A one-dimensional complex ABCD with contact forces

The real line holds one particle A of mass 2 and charge −1, one particle B of mass 4 and charge −1, one particle C of mass 1 and charge 1 and one particle D of mass 4 and charge 3. H = Σpᵢ²/2mᵢ + Σgᵢⱼδ(xᵢ − xⱼ) over six pairs (ħ = 1), with the charges' products g(AB) = 1, g(AC) = −1, g(AD) = −3, g(BC) = −1, g(BD) = −3 and g(CD) = 3. Is ABCD stable, and where is the bottom E of its spectrum?

Decimal bounds are rounded outwards (lower ones down, upper ones up). Percentages come from the printed bounds.

A pair of reduced mass μ has the cusp exp(−κ|x|), with κ = −μg: κ(AB) = −1 × 4/3 = −4/3, κ(AC) = 1 × 2/3 = 2/3, κ(AD) = 3 × 4/3 = 4, κ(BC) = 1 × 4/5 = 4/5, κ(BD) = 3 × 2 = 6 and κ(CD) = −3 × 4/5 = −12/5. So AC is bound at −½ × 2/3 × 1 = −1/3, AD is bound at −½ × 4 × 3 = −6, BC is bound at −½ × 4/5 × 1 = −2/5 and BD is bound at −½ × 6 × 3 = −9.

Hall–Post: the internal kinetic energy is the sum of the pairs' relative ones with weights (mᵢ + mⱼ)/11, and each weight divides that pair's energy. Dropping the AB and CD repulsion leaves E ≥ −(1/3)/(3/11) − 6/(6/11) − (2/5)/(5/11) − 9/(8/11) = −45859/1800 ≥ −25.4773.

Barta: E is at least the least Hψ/ψ of any positive ψ. The product ψ of the six cusps cancels every δ, and decays in each gap at the rate a = Σκ of the pairs spanning it. With vᵢ = −∂ᵢ ln ψ/mᵢ, the twelve orderings up to reflection have
ordering | a | v | Hψ/ψ = −Σ½mv²
ABCD | 10/3, 172/15, 38/5 | −5/3, −61/30, 58/15, 19/10 | −5792/225
ABDC | 10/3, 172/15, −14/15 | −5/3, −61/30, 31/10, −14/15 | −6908/225
ACBD | 10/3, 16/15, 38/5 | −5/3, 34/15, −49/30, 19/10 | −4028/225
ACDB | 10/3, 16/15, 82/15 | −5/3, 34/15, −11/10, 41/30 | −2588/225
ADBC | 10/3, 44/15, −14/15 | −5/3, 1/10, 29/30, −14/15 | −1148/225
ADCB | 10/3, 44/15, 82/15 | −5/3, 1/10, −38/15, 41/30 | −2192/225
BACD | 82/15, 172/15, 38/5 | −41/30, −3, 58/15, 19/10 | −6172/225
BADC | 82/15, 172/15, −14/15 | −41/30, −3, 31/10, −14/15 | −7288/225
BCAD | 82/15, 44/15, 38/5 | −41/30, 38/15, −7/3, 19/10 | −4412/225
BDAC | 82/15, 16/15, −14/15 | −41/30, 11/10, 1, −14/15 | −1708/225
CABD | −14/15, 16/15, 38/5 | 14/15, −1, −49/30, 19/10 | −3148/225
CBAD | −14/15, 44/15, 38/5 | 14/15, −29/30, −7/3, 19/10 | −3368/225
The least value, in BADC, proves E ≥ −7288/225 ≥ −32.3912. The rate between C and ABD is −14/15, so ψ is not normalizable and is no trial state.

The v need not be a gradient. Squaring ∂ᵢ + mᵢvᵢ proves E ≥ −max Σ½mv² whenever the separation speeds of two neighbours, before and after their exchange, add up to at least −2g: −2 for AB, 2 for AC, 6 for AD, 2 for BC, 6 for BD and −6 for CD. The optimum rounds to this, with v reversed and negated in mirror images.
ordering | v | Σ½mv²
ABCD | −0.84, −1.14, 4.45, 0.46 | 13.62925
ABDC | −1.04, −1.49, 2.02, 0.01 | 13.68265
ACBD | −1, 1.96, −1.63, 1.64 | 13.6138
ACDB | −1.52, 2.79, −1.34, 1.39 | 13.65785
ADBC | −2.44, −0.64, 1.85, 0.01 | 13.61785
ADCB | −2.24, −0.17, −2.04, 1.8 | 13.6362
BACD | −0.3, −2, 4.33, 0.23 | 13.66025
BADC | −0.75, −2.3, 1.9, 0 | 13.635
BCAD | −0.82, 1.93, −2.4, 1.53 | 13.64905
BDAC | −1.87, 0.62, 2.42, 0.11 | 13.62505
CABD | −0.08, −1.04, −1.49, 2.02 | 13.6858
CBAD | 0, −0.75, −2.3, 1.9 | 13.635
In ADBC, for instance, AD has 1.8 + 4.2 = 6 with DABC, DB has 2.49 + 3.51 = 6 with ABDC and BC has −1.84 + 3.84 = 2 with ADCB. Hence E ≥ −13.6858.

For an upper bound, let the rate in a gap depend freely on the two groups that it separates: a = 3.5 for A–BCD, 5.8 for B–ACD, 0.01 for C–ABD, 9.1 for D–ABC, 9.2 for AB–CD, 3.5 for AC–BD and 5.8 for AD–BC.
ordering | probability, rounded to sum to 1 | v | Σ½mv² | contacts Σga
ABCD | 0.0002 | −1.75, −1.425, 0.1, 2.275 | 17.48 | 3.5 − 9.2 + 27.3 = 21.6
ABDC | 0.1560 | −1.75, −1.425, 2.2975, 0.01 | 17.68 | 3.5 − 27.6 + 0.03 = −24.07
ACBD | 0.0004 | −1.75, 0, −1.4, 2.275 | 17.33 | −3.5 − 3.5 − 27.3 = −34.3
ACDB | 0.0007 | −1.75, 0, −0.575, 1.45 | 7.929 | −3.5 + 10.5 − 17.4 = −10.4
ADBC | 0.2475 | −1.75, −0.575, 1.4475, 0.01 | 7.914 | −10.5 − 17.4 − 0.01 = −27.91
ADCB | 0.0004 | −1.75, −0.575, 0, 1.45 | 7.929 | −10.5 + 17.4 − 5.8 = 1.1
BACD | 0.0001 | −1.45, −1.7, 0.1, 2.275 | 17.45 | 5.8 − 9.2 + 27.3 = 23.9
BADC | 0.0941 | −1.45, −1.7, 2.2975, 0.01 | 17.65 | 5.8 − 27.6 + 0.03 = −21.77
BCAD | 0.0002 | −1.45, 0, −1.65, 2.275 | 17.28 | −5.8 − 5.8 − 27.3 = −38.9
BDAC | 0.2475 | −1.45, 0.575, 1.745, 0.01 | 7.911 | −17.4 − 10.5 − 0.01 = −27.91
CABD | 0.1577 | −0.01, −1.745, −1.4, 2.275 | 17.32 | −0.01 + 3.5 − 27.3 = −23.81
CBAD | 0.0952 | −0.01, −1.4475, −1.65, 2.275 | 17.26 | −0.01 + 5.8 − 27.3 = −21.51
The unrounded entries give E ≤ −12.7079, and sums of 3, 8 and 24 such functions give −12.8398, −12.9802 and −12.9926 (0.86 s).

Against E ≤ −12.9926, relative gaps are 96% for Hall–Post, 149% for Barta and 5.0% for the unrounded v, whose bound is −13.6472 (20 ms). Dropping the AB repulsion lowers that to −15.659. Dropping the CD repulsion lowers that to −14.959.

The same bound on the fragments gives thresholds of at least −13.6454 for C + ABD, −28/3 for AC + BD, at least −9.0001 for A + BCD, −32/5 for AD + BC, at least −6.0001 for B + ACD, at least −0.7840 for D + ABC and 0 for AB + CD. The upper bound is not below the value for C + ABD, so stability is left open.